Zero-point energy of NF₂ with the exact kinetic energy

In NF₂, let ρ₁ and ρ₂ be the vectors from the central N to the two F atoms, in units of 1.354 Å, and θ the angle between them. Put uᵢ = 1/|ρᵢ|, zᵢ = 1 − uᵢ and d = cos θ + 0.234. With the commonest isotopes and the centre of mass removed, in cm⁻¹,

H = −0.484(∇₁² + ∇₂²) − (0.8103∇₁ + 0.8103∇₂)² + V₁ + V₂ + 0.484(u₁² + u₂²)(55900d² + 16700d³) + W,
Vᵢ = 227000zᵢ² − 221000zᵢ³ + 4000000zᵢ⁶,
W = 120000z₁z₂ − 24000(z₁u₁d + z₂u₂d).

The potential was fitted to B3LYP/def2-TZVPP gradients near equilibrium, except for the sixth powers, which were added to keep each Vᵢ above most of its quadratic term. The rounded numbers define H. Bound the lowest of its levels E₀ ≤ E₁ ≤ … with zero angular momentum and no exchange symmetry imposed. All claims are about this model, not about experiment.

Bounds, including any figure marked "at least", are rounded outwards (lower ones down, upper ones up), and the coefficients of inequalities in the safe direction. Gaps and percentages come from the printed bounds.

Three steps lead to a solvable operator below H. The term with the sum of gradients is the central N atom's kinetic energy, which is nonnegative and is dropped. By Sturm's theorem Vᵢ ≥ 187000zᵢ². And completing squares, 120000z₁z₂ ≥ −60000(z₁² + z₂²) and −24000zᵢuᵢd ≥ −18600zᵢ² − 16000·0.484uᵢ²d².

At zero angular momentum ψ depends only on the lengths ρᵢ and on c = cos θ, and on ρ₁ρ₂ψ each −∇ᵢ² acts as −∂²/∂ρᵢ² + uᵢ²L², with L² = −∂_c(1 − c²)∂_c. What is left therefore separates, since both bonds see the same angular operator L² + 39900d² + 16700d³. Its lowest levels λ are at least 193.27 and 579.57, as found in Legendre polynomials with the potential among high degrees replaced by its minimum.

Each bond is then a Kratzer problem k(−∂²/∂ρ² + λu²) + Dz², with levels D(1 − g/n²) for g = D/k and n = v + ½ + √(g + λ + ¼), v = 0, 1, …. For N–F, k = 0.484 and D = 187000 − 60000 − 18600 = 108400, so g ≈ 223967 and the lowest has n − √g ≈ 0.704414 and an energy of at least 321.97. Adding the two bonds' energies at the same λ, for quanta (v₁, v₂, angular), gives E₀ ≥ 643.94 from (0, 0, 0), E₁ ≥ 1015.42 from (0, 0, 1), E₂ ≥ 1098.57 from (0, 1, 0) and E₃ ≥ 1098.57 from (1, 0, 0) (200 ms).

That bound on E₀ is 654 under the best upper bound below, or 50% of E₀. In the best trial state below (uncertified), the central atom's kinetic energy accounts for 329 of it, the lowered stretching curves for 90 and the cross terms for 185; the other 50 is gained by relaxing the state.

Temple's inequality needs a bound on E₁ above E₀ ≈ 1297.4, and 1015.42 is below it. Call the separable operator H₀. The levels of H₀ + t(H − H₀) rise with t, so a lower bound at one t holds at all larger t, and for H. If at some t a level's Ritz value is under the known bound on the next, Lehmann's method bounds that level and all lower ones from below. Starting from the separable state (0, 0, 3), with 520 functions (33 s):

t | known | Ritz value of the level beneath, at this t | new bounds
0.08 | E₁₀ ≥ 1748.46 | 1711.0 | E₉ ≥ 1711, E₇ ≥ 1689.3
0.12 | E₇ ≥ 1689.3 | 1670.1 | E₆ ≥ 1670, E₅ ≥ 1653.3
0.18 | E₅ ≥ 1653.3 | 1620.8 | E₄ ≥ 1620.7
0.36 | E₄ ≥ 1620.7 | 1582.2 | E₃ ≥ 1582.2
0.38 | E₃ ≥ 1582.2 | 1545.0 | E₂ ≥ 1545
0.56 | E₂ ≥ 1545 | 1525.8 | E₁ ≥ 1525.7

Now take ρ₁^447.1 exp(−446ρ₁) ρ₂^447.1 exp(−446ρ₂) (1 − cos θ)^87(1 + cos θ)^54 times a polynomial in ρ₁, ρ₂ and cos θ. All integrals are rational multiples of its norm (4.1 s). The Ritz energy ε is an upper bound, and with E₁ ≥ 1525.7 and the variance σ², Temple's lower bound is ε − σ²/(1525.7 − ε), provided that the denominator is positive.

degree | functions | ε | σ² | Temple's bound | gap/E₀
0 | 1 | 1377 | 127700 | 518 | 66%
2 | 10 | 1306 | 22420 | 1203 | 7.9%
4 | 35 | 1299 | 3397 | 1283 | 1.2%
6 | 84 | 1297.6 | 434.4 | 1295.6 | 0.15%
8 | 165 | 1297.46 | 49.45 | 1297.23 | 0.018%
10 | 286 | 1297.448 | 5.280 | 1297.424 | 0.0018%

So 1297.424 ≤ E₀ ≤ 1297.448 for NF₂. The harmonic frequencies of this H are 1101.26, 929.81 and 575.04, and half their sum, 1303.055, is too high by at least 5.6. The best state has ⟨zᵢ⟩ = 0.00359 and ⟨d⟩ = 0.00021, uncertified.

Gaps and ratios use the printed bounds unless stated. Intermediate decimals and uncertified values are each rounded from full precision, but the half sum and the gain from relaxing use the printed ones. The final lower bound is the row of degree 10.